A ground-state bootstrap for a spin-½ chain with XXZ, ZXX, XZ and ZX terms

Each site n ∈ ℤ has a spin ½, with Pauli matrices Xₙ, Yₙ, Zₙ, and

H = Σₙ [−XₙXₙ₊₁Zₙ₊₂ − ZₙXₙ₊₁Xₙ₊₂ − 0.5 (XₙZₙ₊₁ + ZₙXₙ₊₁)].

Without a trial state, bound ⟨ZₙXₙ₊₂⟩ and the energy per site, e, in every translation-invariant ground state.

Bounds are rounded outwards (lower ones down, upper ones up). Widths and percentages come from the printed bounds.

A ground state is stationary and no local operator A can lower its energy, so ⟨[H, A]⟩ = 0 and ⟨A†[H, A]⟩ ≥ 0. Here

[H, Xₙ] = 2i(−0.5Xₙ₋₁Yₙ − 0.5YₙXₙ₊₁ − Xₙ₋₂Xₙ₋₁Yₙ − YₙXₙ₊₁Xₙ₊₂),
[H, Yₙ] = 2i(0.5Xₙ₋₁Xₙ − 0.5Zₙ₋₁Zₙ + 0.5XₙXₙ₊₁ − 0.5ZₙZₙ₊₁ + Xₙ₋₂Xₙ₋₁Xₙ − Zₙ₋₂Xₙ₋₁Zₙ − Xₙ₋₁ZₙZₙ₊₁ − Zₙ₋₁ZₙXₙ₊₁ + XₙXₙ₊₁Xₙ₊₂ − ZₙXₙ₊₁Zₙ₊₂),
[H, Zₙ] = 2i(0.5Zₙ₋₁Yₙ + 0.5YₙZₙ₊₁ + Zₙ₋₂Xₙ₋₁Yₙ + Xₙ₋₁YₙZₙ₊₁ + Zₙ₋₁YₙXₙ₊₁ + YₙXₙ₊₁Zₙ₊₂).

A semidefinite program over locally translation-invariant density matrices on four spins gives only ⟨ZₙXₙ₊₂⟩ ≥ −1. Each line adds one equation, or the real part of one inequality, rescaled and with its strings translated to the origin. It was picked for its gain and brevity, from up to 12 violated ones tried at that step. Its value at the previous optimum and the program's new bound follow.
- A = Y₂ − 2iZ₂ − iX₁Z₂: ⟨8Z₁ + 12X₁Z₂ + 7Z₁X₂ + 5X₁Z₃ + 8Z₁X₃ + 16X₁X₂Z₃ + 12Z₁X₂X₃ + 2X₁X₃Z₄ + 4X₁X₂X₃Z₄⟩ ≥ 0 (was −8.00), and now ⟨ZₙXₙ₊₂⟩ ≥ −0.952.
- A = 2X₁ + X₁X₂: ⟨2Z₁ + 3X₁Z₂ + 3Z₁X₂ + 4Z₁X₃ + 6X₁X₂Z₃ + 2X₁Z₂X₃ + 6Z₁X₂X₃ + 4X₁X₂Z₃X₄⟩ ≥ 0 (was −1.96), and now ⟨ZₙXₙ₊₂⟩ ≥ −0.936.
- A = Y₁: ⟨X₁X₂ − Z₁Z₂ + 2X₁X₂X₃ − X₁Z₂Z₃ − 2Z₁X₂Z₃ − Z₁Z₂X₃⟩ = 0 (was 0.37), and now ⟨ZₙXₙ₊₂⟩ ≥ −0.929.
- A = Z₁ − 2X₂ + 2Z₁X₂: ⟨5X₁Z₂ − 4Y₁Y₂ + 21Z₁X₂ + 8X₁Z₃ + 20X₁X₂Z₃ − 8X₁Y₂Y₃ + 40Z₁X₂X₃ − 8Z₁Z₂X₃ + 8Z₁X₂X₃X₄ − 16Z₁Z₂X₃X₄⟩ ≥ 0 (was −1.65), and now ⟨ZₙXₙ₊₂⟩ ≥ −0.926.

Starting afresh from ⟨ZₙXₙ₊₂⟩ ≤ 1:
- A = Y₂ + 2iZ₂ − iX₁Z₂: ⟨4X₁Z₂ + Z₁X₂ + 3X₁Z₃ + 8Z₁X₃ − 12X₁X₂Z₃ − 12Z₁X₂X₃ − 2X₁X₃Z₄ + 4X₁X₂X₃Z₄⟩ ≤ 0 (was 8.00), and now ⟨ZₙXₙ₊₂⟩ ≤ 0.898.
- A = X₂ + iZ₁Y₂ − Z₁Z₂: ⟨3Z₁ − 8Z₁X₂ + 6Z₁X₃ − 8X₁X₂Z₃ − 11Z₁X₂X₃ + Z₁Y₂Y₃ − Z₁Z₂Z₃ + 4Z₁X₃X₄ + 2Z₁X₂X₃X₄ + 2Z₁X₂Y₃Y₄ − 2Z₁Z₂X₃Z₄⟩ ≤ 0 (was 1.55), and now ⟨ZₙXₙ₊₂⟩ ≤ 0.887.
- A = 2X₁ + X₂ − 2X₁X₂: ⟨12Z₁ − 13X₁Z₂ − 13Z₁X₂ + 8X₁Z₃ + 16Z₁X₃ − 26X₁X₂Z₃ + 12X₁Z₂X₃ − 26Z₁X₂X₃ + 16X₁X₂Z₃X₄ + 8X₁Z₂X₃X₄⟩ ≤ 0 (was 3.29), and now ⟨ZₙXₙ₊₂⟩ ≤ 0.881.
- A = Z₁Y₂: ⟨Z₁ + 2Z₁X₂ − Z₁X₂X₃ − Z₁Y₂Y₃ + Z₁Z₂Z₃ − 2Z₁X₂X₃X₄ − 2Z₁X₂Y₃Y₄ + 2Z₁Z₂X₃Z₄⟩ = 0 (was 0.45), and now ⟨ZₙXₙ₊₂⟩ ≤ 0.877.

Starting afresh from e ≤ 1.587:
- A = 2Y₁ − iX₁X₂: ⟨4X₁ − 5X₁Z₂ + 2Y₁Y₂ − 5Z₁X₂ + 2X₁X₃ − 14X₁X₂Z₃ + 4X₁Y₂Y₃ − 14Z₁X₂X₃ + 4X₁X₂X₄⟩ ≤ −2 (was 25.70), and now e ≤ 0.283.
- A = Y₁ + 2iX₁X₂: ⟨4X₁ + 5X₁Z₂ + 2Y₁Y₂ + 5Z₁X₂ + 2X₁X₃ + 11X₁X₂Z₃ + 4X₁Y₂Y₃ + 11Z₁X₂X₃ + 4X₁X₂X₄⟩ ≥ −2 (was −7.85), and now e ≤ 0.132.
- A = 2Y₁ − iZ₁ + iZ₁X₂: ⟨8Z₁ − 17X₁Z₂ − 15Z₁X₂ − 4X₁Z₃ − 4Z₁X₃ − 30X₁X₂Z₃ − 32Z₁X₂X₃ + 8Z₁X₂X₄ + 4Z₁X₂X₃X₄⟩ ≤ 0 (was 10.97), and now e ≤ 0.104.

The state may be averaged over complex conjugation and over the Pauli strings that commute with H, which settles many equations. With the remaining ones that fit the window (for single strings A within it), and the inequalities of all A on k adjacent spins, the bounds are as follows. Widths are those of e, relative to the estimate |e| ≈ 1.47919 from the trial state below.

spins | k | equations | ⟨ZₙXₙ₊₂⟩ | e | width / |e| | time
3 | 1 | 1 | −1 to 1 | −2.216 to 0.001 | 150% | 0.06 s
4 | 2 | 5 | −0.846 to 0.773 | −1.585 to 0.001 | 107% | 0.1 s
5 | 3 | 22 | −0.484 to 0.486 | −1.523 to −0.557 | 65% | 1 s
6 | 3 | 94 | −0.412 to 0.439 | −1.523 to −0.583 | 64% | 23 s

A matrix-product state of bond dimension 32 has ⟨ZₙXₙ₊₂⟩ = 0.3744 and proves e ≤ −1.47919. On five spins:

conditions | ⟨ZₙXₙ₊₂⟩
equations only | −0.703 to 0.703
equations, k = 1 | −0.703 to 0.698
equations, k = 2 | −0.650 to 0.595
equations, k = 3 | −0.484 to 0.486
e ≤ −1.47919 only | 0.136 to 0.511
equations, k = 3, e ≤ −1.47919 | 0.226 to 0.446

The interval from commutators, of width 0.970, is 2.6 times wider than the one from the trial energy, of width 0.375. On five spins positivity alone gives e ≥ −1.523, and commutators add nothing to these digits. Without a trial state, the best bounds are −0.412 ≤ ⟨ZₙXₙ₊₂⟩ ≤ 0.439 and −1.523 ≤ e ≤ −0.583. They come from the first table's row for six spins. The programs' certificates are not printed.